Choosing operators to bound an observable: one C=N bond of the methaniminium ion with its H3–C–N–H5 dihedral at 0°

The methaniminium ion (CH₄N⁺, SMILES C=[NH2+]), with its H3–C–N–H5 dihedral at 0°. Bond lengths in Å: C–N 1.26. We keep 4 electrons in 4 atom-centred combinations of RHF/6-31G* orbitals, and freeze the other 12. They are 1 = sp(C→N), 2 = sp(N→C), 3 = p(C), 4 = p(N).

Let a_p and b_p remove an up and a down electron from orbital p, and E_pq = a_p†a_q + b_p†b_q. Then H = Σ h_pq E_pq + ½ Σ (pq|rs) (E_pq E_rs − δ_qr E_ps) is defined by these rounded integrals, with h_pq = h_qp and (pq|rs) = (qp|rs) = (rs|pq). Any others are set to zero. That can drop small repulsion integrals. With that and the rounding, this H is only a model of the active space. Energies are in millihartree.
h11 = −2280, h22 = −2879, h33 = −1979, h44 = −2459, h12 = −727, h34 = −146
(11|11) = 819, (11|22) = 596, (11|33) = 627, (11|44) = 446, (22|22) = 1014, (22|33) = 435, (22|44) = 736, (33|33) = 626, (33|44) = 359, (44|44) = 722
(12|12) = 19, (13|13) = 75, (14|14) = 6, (23|23) = 3, (24|24) = 88, (34|34) = 6
(11|12) = 38, (11|34) = 3, (22|12) = 23, (22|34) = −4, (33|12) = 9, (33|34) = −6, (44|12) = 2, (44|34) = −11
(12|34) = 7, (13|14) = 13, (13|23) = 4, (13|24) = 25, (14|23) = 3, (14|24) = 8, (23|24) = 5

E₀ is the lowest energy of this finite-basis H for 4 electrons with total spin 0. ⟨H⟩ is linear in the moments γ_pq = ⟨E_pq⟩ and Γ(pq|rs) = ⟨E_pq E_rs⟩ − δ_qr γ_ps, the spin-free one- and two-electron reduced density matrices (RDMs). As H is real, we can take the state to be real, with γ_pq = γ_qp and Γ(pq|rs) = Γ(rs|pq) = Γ(qp|sr). Minimizing ⟨H⟩ over all values of the moments that meet a chosen set of necessary conditions is a semidefinite program, and gives a lower bound (the variational 2-RDM method, or bootstrap).

Our operators are the excitations E_pq, the triplet excitations M_pq = √6 b_p†a_q, the singlet pairs S_pq = b_q a_p + b_p a_q, the triplet pairs T_pq = √6 a_q a_p, the hole pairs S† and T†, and c_p = √2 a_p and c†. The square roots only clear fractions. Averaging a state over all directions of its spin leaves γ and Γ unchanged, so we always do so, for trial states too. Then γ and Γ determine the averages of our operators' products. Normal ordering gives
⟨E_pq†E_rs⟩ = δ_pr γ_qs + Γ(qp|rs)
⟨M_pq†M_rs⟩ = 3δ_pr γ_qs − Γ(qp|rs) − 2Γ(qs|rp)
⟨S_pq†S_rs⟩ = Γ(pr|qs) + Γ(ps|qr)
For holes, add 2δ_pq w_rs + 2δ_rs w_pq − δ_ps w_rq − δ_rq w_ps to each Γ(pq|rs), where w = δ − γ.

The N-representability conditions that we impose are:
- Sum rules, two for the number of electrons and one for the total spin: Σ γ_pp = 4, Σ_r Γ(pq|rr) = 3γ_pq and Σ_r Γ(pr|rq) = 0.
- Box bounds: 0 ≤ γ_pp ≤ 2, 0 ≤ Γ(pp|qq) ≤ 4, and any other γ is within ±1 and Γ within ±2.
- ⟨A†A⟩ ≥ 0 for each single operator A above.
- The square O†O has ⟨O†O⟩ ≥ 0 for every real combination O of the operators in a chosen basis, so that their moment matrix ⟨A†B⟩ is positive semidefinite. It has a block for each type of operator, and the constant 1 counts as type E. Complete blocks give the P (S, T), Q (S†, T†) and G (E, M) conditions.

This H is small enough to diagonalize, so we do that first. To make a trial state, we take the main kets of the exact lowest state, and optimize and round their amplitudes. This trial state, which we don't normalize, gives an upper bound. In its kets, pq creates the singlet pair a_p†b_q† + a_q†b_p†, and pp creates a_p†b_p†.
ψ = 100|12 44⟩ + 98|22 34⟩ + 93|22 44⟩ + 87|12 34⟩ + 86|11 44⟩ + 57|11 34⟩ + 47|22 33⟩ + 32|12 33⟩ + 18|11 33⟩ + 6|13 24⟩ − 5|11 22⟩ − 3|33 44⟩
Its energy is U ≈ −8006.909, and its correlation energy, counted from the determinant of its most occupied natural orbitals, is 48. The orbitals hold 0.83, 1.17, 0.67 and 1.33 electrons. By the gap we mean U minus the lower bound, and by a gain or loss a rise or fall of the lower bound. We also solve with complete blocks beforehand, and use that bound and E₀ to judge our progress and decide when to stop.

We want to bound X = γ22 in the lowest state with this number and spin. It is the number of electrons in orbital 2, and is 1.168 in ψ. That lowest state has ⟨H⟩ ≤ U, so we add that to the conditions, and find the least and the greatest X that they allow. We start from the 4 operators that come nearest to annihilating ψ, add 23 by a greedy search for the energy's bound, and drop 2 that add little to it. That gives this basis:
Block E: 1, E12, E21, E22, E33, E34, E43
Block M: M11, M12, M21, M22, M43, M44
Block S: all but S13, S14, S23 and S24
Block S†: S12†, S22†, S34†, S44†
Block T†: T12†, T34†

We first find the interval that complete blocks allow, so that we can stop if ours gets nearly as narrow. At each step we look for single operators or groups of up to three that would rule out the solution at either end, and shortlist them by cheap estimates that use ψ. We try each candidate by solving for both ends again, and keep the one that narrows the interval most per operator. Those that we show or work through are picked afterwards: the winner, the best for each end and for the energy, and a sample that favours the better ones. We give each with the lowest eigenvalue that its block would have at each end's solution, and with what it would gain for the energy's own lower bound. The ends are rounded outwards, and their rises and falls follow from the rounded ends. Choices are made before rounding, and ties or very near ties are broken arbitrarily. Gains, losses and computed bounds follow from the rounded gaps, so a very small gain or loss shows as zero. Moments, matrix entries, weights and other diagnostics are each rounded from unrounded values, so they can disagree in the last digits, or show as zero when small. Numbers are computed in floating point unless they are called proved. Proved bounds are also rounded outwards, and the proof rounds U up. By the minimizer we mean the optimal moments, taken near their analytic centre if they aren't unique.

Step 1. Now 0.930 ≤ X ≤ 1.363, and the gap is 37.6. We try 12 candidates, and show 9.
The solution with the least X has γ22 = 0.93 (1.17 in ψ) and Γ(13|42) = −0.70 (−0.46 in ψ; coefficient 50 in ⟨H⟩, counting every term with this moment). For A = M12, B = M22 and C = M34,
⟨A†A⟩ = 3γ22 − 2Γ(11|22) − Γ(12|21) = 1.15
⟨A†B⟩ = −3Γ(12|22) = −1.34, ⟨B†B⟩ = 3γ22 − 3Γ(22|22) = 1.57
⟨A†C⟩ = −Γ(12|43) − 2Γ(13|42) = 0.49, ⟨B†C⟩ = −Γ(22|34) − 2Γ(23|42) = 0.59, ⟨C†C⟩ = 3γ44 − 2Γ(33|44) − Γ(34|43) = 2.65
So O = A + 0.9B − 0.4C has ⟨O†O⟩ = −0.38, against 0.52 in ψ.
add | eigenvalue at the least X | at the greatest | rise of the least X | fall of the greatest | gain for the energy
E11 | −0.12 | −0.072 | 0.054 | 0.025 | 13.4
E44 | −0.057 | −0.047 | 0.054 | 0.025 | 13.4
M13, M31, M41 | −0.79 | −0.40 | 0.065 | 0.019 | 13.0
M31, M41 | −0.49 | −0.27 | 0.034 | 0.006 | 6.5
M34 | −0.88 | −0.64 | 0.050 | 0.038 | 13.9
S13, S14 | −0.40 | −0.27 | 0.035 | 0.011 | 7.3
S13, S23 | −0.15 | −0.19 | 0.021 | 0.034 | 9.1
S13, S24 | −0.35 | −0.22 | 0.025 | 0.004 | 4.1
S33† | −0.62 | −0.54 | 0.062 | 0.026 | 14.4
We keep M34, which moves an electron from p(N) to p(C) and flips its spin.

Step 2. Now 0.980 ≤ X ≤ 1.325, and the gap is 23.69. We try 11 candidates, and show 5.
The solution with the least X has Γ(23|23) = −0.18 (−0.01 in ψ; coefficient 3 in ⟨H⟩) and Γ(13|23) = −0.19 (0.00 in ψ; coefficient 8 in ⟨H⟩). For A = S22†, B = S33†, C = S34† and D = S12†,
⟨A†A⟩ = 4 − 4γ22 + 2Γ(22|22) = 0.98
⟨A†B⟩ = 2Γ(23|23) = −0.37, ⟨B†B⟩ = 4 − 4γ33 + 2Γ(33|33) = 1.76
⟨A†C⟩ = 2Γ(23|24) = −0.06, ⟨B†C⟩ = −2γ34 + 2Γ(33|34) = −1.30, ⟨C†C⟩ = 2 − γ33 − γ44 + Γ(33|44) + Γ(34|43) = 0.98
⟨A†D⟩ = −2γ12 + 2Γ(12|22) = −0.95, ⟨B†D⟩ = 2Γ(13|23) = −0.38, ⟨C†D⟩ = Γ(13|24) + Γ(14|23) = −0.02, ⟨D†D⟩ = 2 − γ11 − γ22 + Γ(11|22) + Γ(12|21) = 1.11
So O = A + B + C + 0.9D has ⟨O†O⟩ = −1.3, against 0.11 in ψ.
add | at the least | at the greatest | rise | fall | energy
E44 | −0.045 | −0.0068 | 0.032 | 0.009 | 4.32
S13, S23 | −0.068 | −0.041 | 0.020 | 0.018 | 5.13
S11† | −0.23 | −0.21 | 0.010 | 0.011 | 2.74
S11†, S33† | −0.53 | −0.41 | 0.059 | 0.034 | 10.76
S33† | −0.34 | −0.31 | 0.037 | 0.017 | 6.27
We keep S33†, which puts a singlet pair into p(C).

Step 3. Now 1.017 ≤ X ≤ 1.308, and the gap is 17.42. We try 8 candidates, and show 7.
The solution with the least X has γ11 = 0.98 (0.83 in ψ) and Γ(14|14) = −0.17 (−0.01 in ψ; coefficient 6 in ⟨H⟩). For A = S11†, B = S44† and C = S12†,
⟨A†A⟩ = 4 − 4γ11 + 2Γ(11|11) = 0.93
⟨A†B⟩ = 2Γ(14|14) = −0.33, ⟨B†B⟩ = 4 − 4γ44 + 2Γ(44|44) = 0.16
⟨A†C⟩ = −2γ12 + 2Γ(11|12) = −1.02, ⟨B†C⟩ = 2Γ(14|24) = 0.00, ⟨C†C⟩ = 2 − γ11 − γ22 + Γ(11|22) + Γ(12|21) = 1.10
So O = A + 0.9B + 0.8C has ⟨O†O⟩ = −0.46, against 0.25 in ψ.
add | at the least | at the greatest | rise | fall | energy
E44 | −0.017 | −0.016 | 0.022 | 0.010 | 3.65
M14, M24, M41 | −0.18 | −0.10 | 0.005 | 0.005 | 1.32
M14, M31, M41 | −0.17 | −0.092 | 0.014 | 0.008 | 2.74
S13, S23 | −0.036 | −0.034 | 0.010 | 0.016 | 3.53
S13, S23, S24 | −0.050 | −0.048 | 0.010 | 0.017 | 3.56
S11† | −0.33 | −0.24 | 0.022 | 0.017 | 4.49
T13†, T14†, T24† | −0.031 | −0.040 | 0.001 | 0.004 | 0.71
We keep S11†, which puts a singlet pair into sp(C→N).

Step 4. Now 1.039 ≤ X ≤ 1.291, and the gap is 12.93. We try 7 candidates, and show 5.
The solution with the least X has Γ(13|31) = −0.333 (−0.28 in ψ; coefficient 75 in ⟨H⟩), Γ(22|33) = 0.75 (0.84 in ψ), Γ(11|33) = 0.470 (0.493 in ψ), Γ(12|33) = 0.642, Γ(13|32) = −0.326 and Γ(23|32) = −0.28. For O = S13 − 0.6 S23,
⟨O†O⟩ = [Γ(11|33) + Γ(13|31)] + 0.36[Γ(22|33) + Γ(23|32)] − 1.2[Γ(12|33) + Γ(13|32)] = 0.137 + 0.169 − 0.379 = −0.073, against 0.0059 in ψ.
add | at the least | at the greatest | rise | fall | energy
E11 | −0.035 | −0.0088 | 0.014 | 0.007 | 2.19
E44 | −0.021 | −0.0059 | 0.014 | 0.007 | 2.19
S13, S23 | −0.052 | −0.045 | 0.022 | 0.026 | 4.69
S13, S23, S24 | −0.069 | −0.058 | 0.022 | 0.026 | 4.69
S14†, S24† | −0.039 | −0.038 | 0.014 | 0.018 | 3.30
We keep S13 and S23.

Step 5. Now 1.061 ≤ X ≤ 1.265, and the gap is 8.24. We try 10 candidates, and show 6.
The solution with the least X has Γ(13|31) = −0.33 (−0.28 in ψ; coefficient 75 in ⟨H⟩) and Γ(22|44) = 1.37 (1.49 in ψ). For A = S13 and B = S24,
⟨A†A⟩ = Γ(11|33) + Γ(13|31) = 0.1755
⟨A†B⟩ = Γ(12|34) + Γ(14|32) = 0.3307, ⟨B†B⟩ = Γ(22|44) + Γ(24|42) = 0.603
So O = A − 0.54B has ⟨O†O⟩ = −0.0058, against 0.033 in ψ.
add | at the least | at the greatest | rise | fall | energy
E11 | −0.0093 | −0.0075 | 0.009 | 0.009 | 1.39
E31, E42 | −0.033 | −0.011 | 0.004 | 0.001 | 0.29
E44 | −0.0086 | −0.0078 | 0.009 | 0.009 | 1.39
S24 | −0.0044 | −0.00029 | 0.000 | 0.000 | 0.00
S13†, S23† | −0.017 | −0.012 | 0.006 | 0.005 | 0.87
T13†, T14†, T23† | −0.075 | −0.015 | 0.003 | 0.000 | 0.16
We keep E11, which counts the electrons in sp(C→N).

Step 6. Now 1.070 ≤ X ≤ 1.256, and the gap is 6.85. We try 9 candidates.
The solution with the least X has Γ(12|44) = 1.367 (1.31 in ψ; coefficient 4 in ⟨H⟩), Γ(22|44) = 1.400 (1.49 in ψ), Γ(11|44) = 1.341, Γ(14|41) = −0.585, Γ(14|42) = −0.669 and Γ(24|42) = −0.786. For O = S24 − 0.9 S14,
⟨O†O⟩ = [Γ(22|44) + Γ(24|42)] + 0.81[Γ(11|44) + Γ(14|41)] − 1.8[Γ(12|44) + Γ(14|42)] = 0.614 + 0.612 − 1.256 = −0.030, against 0.027 in ψ.
add | at the least | at the greatest | rise | fall | energy
E13, E24 | −0.031 | −0.010 | 0.005 | 0.000 | 0.27
E31, E41, E42 | −0.032 | −0.018 | 0.013 | 0.009 | 1.47
E31, E42 | −0.031 | −0.010 | 0.005 | 0.000 | 0.27
E41, E42 | 0 | −0.0052 | 0.000 | 0.001 | 0.00
S14 | −0.000016 | −0.00087 | 0.000 | 0.000 | 0.00
S14, S24 | −0.022 | −0.015 | 0.013 | 0.011 | 1.66
S24 | −0.0061 | −0.000001 | 0.001 | 0.000 | 0.05
S13†, S23† | −0.017 | −0.013 | 0.012 | 0.008 | 1.42
T13†, T14†, T23† | −0.068 | −0.010 | 0.003 | 0.000 | 0.16
We keep S14 and S24.

Step 7. Now 1.083 ≤ X ≤ 1.245, and the gap is 5.19. We try 12 candidates, and show 7.
The solution with the least X has Γ(13|31) = −0.314 (−0.28 in ψ; coefficient 75 in ⟨H⟩), γ33 = 0.632 (0.67 in ψ), Γ(13|42) = −0.468 (−0.456 in ψ; coefficient 50 in ⟨H⟩), γ34 = 0.87, γ44 = 1.368, Γ(13|41) = −0.41, Γ(14|41) = −0.60, Γ(14|42) = −0.677 and Γ(24|42) = −0.766. For O = E24 + 0.9 E13 + 0.3 E14,
⟨O†O⟩ = [γ44 + Γ(24|42)] + 0.81[γ33 + Γ(13|31)] + 0.09[γ44 + Γ(14|41)] + 1.8Γ(13|42) + 0.6Γ(14|42) + 0.54[γ34 + Γ(13|41)] = 0.602 + 0.258 + 0.069 − 0.842 − 0.406 + 0.248 = −0.071, against 0.0089 in ψ.
add | at the least | at the greatest | rise | fall | energy
E13, E14, E24 | −0.036 | −0.022 | 0.008 | 0.004 | 0.70
E13, E24 | −0.029 | −0.017 | 0.004 | 0.001 | 0.30
M13, M14, M24 | −0.017 | −0.00074 | 0.001 | 0.000 | 0.05
S14†, S24† | −0.0018 | −0.0031 | 0.001 | 0.002 | 0.17
T14, T23 | −0.039 | −0.0079 | 0.002 | 0.000 | 0.07
T13†, T14†, T23† | −0.061 | −0.029 | 0.005 | 0.001 | 0.31
T14†, T23†, T24† | −0.039 | −0.020 | 0.002 | 0.001 | 0.17
We keep E13, E14 and E24.

Step 8. Now 1.0912 ≤ X ≤ 1.2405, and the gap is 4.49. We try 9 candidates, and show 8.
The solution with the least X has γ33 = 0.63 (0.67 in ψ) and Γ(13|31) = −0.299 (−0.277 in ψ; coefficient 75 in ⟨H⟩). For A = E13, B = E23 and C = E14,
⟨A†A⟩ = γ33 + Γ(13|31) = 0.333
⟨A†B⟩ = Γ(13|32) = −0.3163, ⟨B†B⟩ = γ33 + Γ(23|32) = 0.299
⟨A†C⟩ = γ34 + Γ(13|41) = 0.468, ⟨B†C⟩ = Γ(14|32) = −0.404, ⟨C†C⟩ = γ44 + Γ(14|41) = 0.76
So O = A + 0.8B − 0.2C has ⟨O†O⟩ = −0.0092, against 0.0028 in ψ.
add | at the least | at the greatest | rise | fall | energy
E23 | −0.0067 | −0.0073 | 0.0113 | 0.0120 | 1.30
E23, E41, E42 | −0.013 | −0.013 | 0.0192 | 0.0189 | 2.01
E31 | −0.000027 | −0.00011 | 0.0000 | 0.0000 | 0.00
E41 | −0.000008 | −0.000004 | 0.0000 | 0.0000 | 0.00
E42 | −0.000013 | −0.000015 | 0.0000 | 0.0000 | 0.00
S14†, S24† | 0 | −0.0012 | 0.0000 | 0.0002 | 0.00
T13, T23, T24 | −0.0010 | −0.0042 | 0.0000 | 0.0008 | 0.03
T13†, T14†, T24† | −0.0010 | −0.0042 | 0.0000 | 0.0008 | 0.03
We keep E23, which moves an electron from p(C) to sp(N→C).

Step 9. Now 1.1025 ≤ X ≤ 1.2285, and the gap is 3.19. We try 10 candidates, and show 7.
The solution with the least X has γ22 = 1.10 (1.17 in ψ) and Γ(14|41) = −0.60 (−0.55 in ψ; coefficient 6 in ⟨H⟩). For A = E42, B = E41 and C = E32,
⟨A†A⟩ = γ22 + Γ(24|42) = 0.3418
⟨A†B⟩ = γ12 + Γ(14|42) = 0.3178, ⟨B†B⟩ = γ11 + Γ(14|41) = 0.297
⟨A†C⟩ = Γ(23|42) = −0.475, ⟨B†C⟩ = Γ(14|32) = −0.409, ⟨C†C⟩ = γ22 + Γ(23|32) = 0.76
So O = A − 0.8B + 0.2C has ⟨O†O⟩ = −0.0053, against 0.0034 in ψ.
add | at the least | at the greatest | rise | fall | energy
E31 | −0.0012 | −0.00091 | 0.0015 | 0.0012 | 0.13
E31, E32, E41 | −0.0076 | −0.0072 | 0.0166 | 0.0147 | 1.40
E31, E41 | −0.0025 | −0.0022 | 0.0038 | 0.0037 | 0.37
E31, E41, E42 | −0.0082 | −0.0071 | 0.0189 | 0.0166 | 1.56
E32 | −0.00078 | −0.00058 | 0.0010 | 0.0008 | 0.09
E32, E41, E42 | −0.010 | −0.0086 | 0.0193 | 0.0179 | 1.62
E41, E42 | −0.0075 | −0.0064 | 0.0079 | 0.0069 | 0.71
We keep E32, E41 and E42.

Step 10. Now 1.1218 ≤ X ≤ 1.2106, and the gap is 1.573. We try 1 candidate.
add | at the least | at the greatest | rise | fall | energy
E31 | −0.0055 | −0.0048 | 0.0098 | 0.0081 | 0.565
We keep E31, which moves an electron from sp(C→N) to p(C).

We have added 16 operators. We stop here, because little is left to gain in this way. A greedy search for the energy's bound, in which we allow larger groups, would have added E11, E13, E23, E24, E31, E32, E41, E42, E44, M34, S13, S14, S23, S24, S11† and S33† instead.
basis | least X | greatest X | energy's gap
chosen for X | 1.131 | 1.203 | 1.008
chosen for the energy | 1.124 | 1.210 | 1.458
complete | 1.131 | 1.203 | 1.008

For a proof, we bound H + fX from below with our basis, where 1/|f| is about the multiplier of the energy condition at each end. The certificates, rounded to rational numbers and verified in exact arithmetic, prove that in every state with this number and spin:
⟨H⟩ + 57X ≥ −7942.41, so ⟨H⟩ ≤ −8006.90 gives X ≥ 1.131.
⟨H⟩ − 57X ≥ −8075.45, so ⟨H⟩ ≤ −8006.90 gives X ≤ 1.203.
So we have proved 1.131 ≤ X ≤ 1.203 in the lowest state of this H with this number and spin. The exact state from our earlier diagonalization has X ≈ 1.167.